Three proposed lower bounds for three attracting masses, 1, 7 and 7

In the 3D continuum (ħ = 1), three particles with masses 1, 7 and 7 have
H = p₁²/2 + p₂²/14 + p₃²/14 − 2/r₁₂ − 5/r₁₃ − 5/r₂₃.
E is the bottom of the spectrum at zero total momentum, with no exchange symmetry imposed.
Test these claims.
(a) The local energy of exp(−7r₁₂/4 − 35r₁₃/8 − 35r₂₃/2) is −903/16 − (245/32)·cos θ₁ − (35/8)·cos θ₂ − (175/16)·cos θ₃, with θᵢ the angle at i. A triangle's cosines sum to at most 3/2, at 60°, so E ≥ −903/16 − (245/32 + 35/8 + 175/16)/2.
(b) Pair 23 has at least −175/4, and particle 1, with reduced mass 14/15, is bound best when the pair is one point, so E ≥ −175/4 − (14/15)·7²/2.
(c) E is concave in the inverse masses and couplings, so they may be replaced by their means, 3/7 and 4. Hall and Post's bound then gives E ≥ −(9/8)·4²/(3/7).

Final and intermediate bounds are rounded outwards (lower ones down, upper ones up) unless marked otherwise, with their coefficients rounded in the safe direction. Gaps come from the printed bounds.

1. A trial state. Any state's mean energy bounds E from above. Put r₁₂ = x + y, r₁₃ = x + z, r₂₃ = y + z, with volume r₁₂r₁₃r₂₃ dx dy dz. For the weight exp(−αx − βy − γz), let Π = αβγ. In units of 1/Π³, the overlap (the integral of 1) is 2(α + β + γ)(αβ + αγ + βγ) − 4Π, and the integral of 1/r₁₂ is 2α²β² + (α + β + γ)Π. By parts, ψ = e^(−F) has ⟨p²⟩ = ⟨∇²F⟩/2. Take ψ = exp(−r₁₂/2 − r₁₃ − 4r₂₃).
ψ² has (α, β, γ) = (3, 9, 10), Π = 270 and overlap 2·22·147 − 4·270 = 5388. 1/r₁₂ gives 2·27² + 5940 = 7398, 1/r₁₃ gives 2·30² + 5940 = 7740 and 1/r₂₃ gives 2·90² + 5940 = 22140.
Then p₁² gives (1/2)·7398 + 7740 = 11439, p₂² gives (1/2)·7398 + 4·22140 = 92259 and p₃² gives 7740 + 4·22140 = 96300. The kinetic energy is (1/2)·11439 + (1/14)·92259 + (1/14)·96300 = 19188 and the net attraction is 2·7398 + 5·7740 + 5·22140 = 164196.
Multiplying the exponents by λ gives ⟨H⟩ ≤ 3.5613λ² − 30.474λ. At λ ≈ 4.278, E ≤ −30.474²/(4·3.5613) ≤ −65.19.

2. A bound that holds. Each of these momenta is conjugate to its pair's separation, and is squared using p₁ + p₂ + p₃ = 0:
k₁₂ = 0.9p₁ − p₂/10, k₁₂² = 0.9p₁² + p₂²/10 − 0.09p₃²
k₁₃ = 0.95p₁ − p₃/20, k₁₃² = 0.95p₁² − 0.0475p₂² + p₃²/20
k₂₃ = 0.53p₂ − 0.47p₃, k₂₃² = −0.2491p₁² + 0.53p₂² + 0.47p₃²
The kinetic energy is at least 0.164k₁₂² + 0.407k₁₃² + 0.14k₂₃², term by term:
p₁²: 0.9·0.164 + 0.95·0.407 − 0.2491·0.14 ≤ 1/2
p₂²: 0.1·0.164 − 0.0475·0.407 + 0.53·0.14 ≤ 1/14
p₃²: −0.09·0.164 + 0.05·0.407 + 0.47·0.14 ≤ 1/14
As ak² − g/r ≥ −g²/(4a), E ≥ −(4/0.164 + 25/0.407 + 25/0.14)/4 ≥ −66.10.

3. The claims.
(a) comes to −67.92 (rounded up). That's true, as E ≥ −66.10, but the argument fails. With unequal weights the equilateral triangle isn't the worst: the cosine terms reach 175/16 + 245/32 − 35/8 ≈ 14.22, not 11.48.
(b) comes to −66.62 (rounded down), and is sound. In Jacobi coordinates the kinetic energy has no cross term, and at fixed r₂₃ the outer part can be shared as 2 : 5 between two atoms.
(c) comes to −42, and is false: the trial state lies at least 23.19 below it. Concavity runs the other way: the symmetric system is the mean of the six relabellings of this one, so its energy is at least E.

Result: −66.10 ≤ E ≤ −65.19. Relative to the trial state's total binding, 65.19, the gaps are 1.4% (shared kinetic energy) and 2.2% (claim (b)).